A one-dimensional mixture of four Bose gases and one Fermi gas with contact repulsion

Spinless particles fill an infinite line, with ħ = 1, total density 1 and pair potentials λc δ(x − x′). We bound the ground-state energy per particle, E, at λ = 0.05, 0.2, 1 and 5.

Species | Density | Mass | c with A | c with B | c with C | c with D | c with E
A (boson) | 0.1 | 1 | 3 | 2 | 2 | 0 | 0
B (boson) | 0.2 | 1 | 2 | 6 | 3 | 2 | 5
C (boson) | 0.1 | 1 | 2 | 3 | 4 | 3 | 1
D (boson) | 0.2 | 1 | 0 | 2 | 3 | 3 | 1
E (fermion) | 0.4 | 1 | 0 | 5 | 1 | 1 | –

Bounds on E and e(γ) are rounded outwards (lower ones down, upper ones up). Gaps come from the printed numbers.

A Lieb–Liniger gas of density n, inverse mass μ and coupling g has the energy density μn³e(γ)/2, with γ = g/(μn). Here e rises from γ at weak coupling to π²/3, and is enclosed from its integral equation, at the unrounded γ. The lowest state of any symmetry is bosonic, so this is a lower bound for any set of species that share μ and g. Split H into such pieces, where the μ's of those that hold a species add to at most its 1/mass, and the g's of those that hold a pair to at most its λc. The pieces' energies add to a lower bound. Like fermions never meet, so their coupling counts as ∞.

λ | Piece | n | μ | g | γ | e(γ) ≥ | Energy
0.05 | BCDE | 0.9 | 0.034 | 0.05 | 1.63 | 0.91567 | 0.01135
0.05 | ABC | 0.4 | 0.3 | 0.05 | 0.417 | 0.31366 | 0.00301
0.05 | BCD | 0.5 | 0.4 | 0.05 | 0.250 | 0.20097 | 0.00502
0.05 | AB | 0.3 | 0.22 | 0.021 | 0.318 | 0.24852 | 0.00074
0.05 | BE | 0.6 | 0.041 | 0.129 | 5.24 | 1.8081 | 0.00801
0.05 | CD | 0.3 | 0.264 | 0.05 | 0.631 | 0.44391 | 0.00158
0.05 | A | 0.1 | 0.48 | 0.079 | 1.65 | 0.92028 | 0.00022
0.05 | E | 0.4 | 0.925 | ∞ | ∞ | 3.2898 | 0.09738
So E ≥ 0.1273. Unused coupling: AB 0.029, AC 0.05, BE 0.071.
0.2 | BCDE | 0.9 | 0.13 | 0.2 | 1.71 | 0.9447 | 0.0448
0.2 | ABC | 0.4 | 0.29 | 0.2 | 1.72 | 0.9503 | 0.0088
0.2 | BCD | 0.5 | 0.39 | 0.2 | 1.03 | 0.6516 | 0.0159
0.2 | AC | 0.2 | 0.011 | 0.032 | 14.5 | 2.553 | 0.0001
0.2 | BE | 0.6 | 0.189 | 0.6 | 5.29 | 1.815 | 0.0370
0.2 | CD | 0.3 | 0.178 | 0.164 | 3.07 | 1.370 | 0.0033
0.2 | A | 0.1 | 0.699 | 0.368 | 5.26 | 1.811 | 0.0006
0.2 | C | 0.1 | 0.001 | 0.004 | 40.0 | 2.984 | 1×10⁻⁶
0.2 | D | 0.2 | 0.302 | 0.036 | 0.596 | 0.4234 | 0.0005
0.2 | E | 0.4 | 0.681 | ∞ | ∞ | 3.289 | 0.0717
So E ≥ 0.182. Unused coupling: AB 0.2, AC 0.168, BE 0.2, CD 0.036.
1 | BCDE | 0.9 | 0.34 | 1 | 3.27 | 1.4200 | 0.1760
1 | BCD | 0.5 | 0.15 | 1 | 13.3 | 2.5015 | 0.0235
1 | BE | 0.6 | 0.506 | 4 | 13.2 | 2.4941 | 0.1363
1 | CD | 0.3 | 0.506 | 1 | 6.59 | 1.9940 | 0.0136
1 | A | 0.1 | 1 | 3 | 30.0 | 2.8933 | 0.0014
1 | C | 0.1 | 0.004 | 1 | 2500 | 3.2846 | 7×10⁻⁶
1 | E | 0.4 | 0.154 | ∞ | ∞ | 3.2898 | 0.0162
So E ≥ 0.367. Unused coupling: AB 2, AC 2, BC 1.
5 | BCDE | 0.9 | 0.95 | 5 | 5.85 | 1.8976 | 0.6571
5 | BE | 0.6 | 0.0484 | 20 | 689 | 3.2708 | 0.0171
5 | CD | 0.3 | 0.0484 | 10 | 689 | 3.2708 | 0.0021
5 | A | 0.1 | 1 | 15 | 150 | 3.2038 | 0.0016
5 | B | 0.2 | 0.0016 | 5 | 15600 | 3.2884 | 0.00002
5 | C | 0.1 | 0.0016 | 5 | 31300 | 3.2884 | 3×10⁻⁶
5 | E | 0.4 | 0.0016 | ∞ | ∞ | 3.2898 | 0.0002
So E ≥ 0.678. Unused coupling: AB 10, AC 10, BC 10, BD 5.

From above, a group of species shares one Lieb–Liniger wavefunction, with μ averaged over its particles and g over its pairs. Groups that overlap are independent, and add the mean field λc n n′ for each two of their species. Separate domains divide the line; n is then the density inside one, and its energy is weighted by its share.

λ | Group | Domain (share) | n | μ | g | γ | e(γ) ≤ | Energy
0.05 | A | 1 (1) | 0.1 | 1 | 0.15 | 1.50 | 0.8624 | 0.00043
0.05 | B | 1 (1) | 0.2 | 1 | 0.3 | 1.50 | 0.8624 | 0.00345
0.05 | CD | 1 (1) | 0.3 | 1 | 7/45 | 0.519 | 0.3774 | 0.00509
0.05 | E | 1 (1) | 0.4 | 1 | ∞ | ∞ | 3.290 | 0.10528
Mean field adds 0.03600, so E ≤ 0.1503.
0.2 | A | 1 (1) | 0.1 | 1 | 0.6 | 6.00 | 1.919 | 0.0010
0.2 | BCD | 1 (1) | 0.5 | 1 | 0.64 | 1.28 | 0.7691 | 0.0481
0.2 | E | 1 (1) | 0.4 | 1 | ∞ | ∞ | 3.290 | 0.1053
Mean field adds 0.1160, so E ≤ 0.271.
1 | A | 1 (0.75) | 2/15 | 1 | 3 | 22.5 | 2.779 | 0.0025
1 | CD | 1 (0.75) | 0.4 | 1 | 28/9 | 7.78 | 2.125 | 0.0510
1 | E | 1 (0.75) | 8/15 | 1 | ∞ | ∞ | 3.290 | 0.1872
1 | B | 2 (0.25) | 0.8 | 1 | 6 | 7.50 | 2.097 | 0.1342
Mean field adds 0.1867, so E ≤ 0.562.
5 | A | 1 (0.47) | 10/47 | 1 | 15 | 70.5 | 3.112 | 0.0070
5 | E | 1 (0.47) | 40/47 | 1 | ∞ | ∞ | 3.290 | 0.4766
5 | BCD | 2 (0.53) | 50/53 | 1 | 16 | 17.0 | 2.641 | 0.5876
So E ≤ 1.072.

Method | λ = 0.05 | λ = 0.2 | λ = 1 | λ = 5
E ≥, pieces of one species (0.04 s per λ) | 0.1117 | 0.120 | 0.130 | 0.133
E ≥, pieces of up to two species (0.1 s) | 0.1207 | 0.160 | 0.287 | 0.378
E ≥, pieces of up to three species (0.2 s) | 0.1262 | 0.178 | 0.347 | 0.562
E ≥, pieces of up to four species (0.2 s) | 0.1273 | 0.182 | 0.367 | 0.678
E ≥, pieces of up to five species (0.2 s) | 0.1273 | 0.182 | 0.367 | 0.678
E ≤, all independent | 0.1508 | 0.277 | 0.911 | 4.034
E ≤, one group | 1.6450 | 1.645 | 1.645 | 1.645
E ≤, all apart | 0.3158 | 0.551 | 1.033 | 1.459
E ≤, best grouping | 0.1503 | 0.271 | 0.562 | 1.072
best gap/upper bound | 15% | 33% | 35% | 37%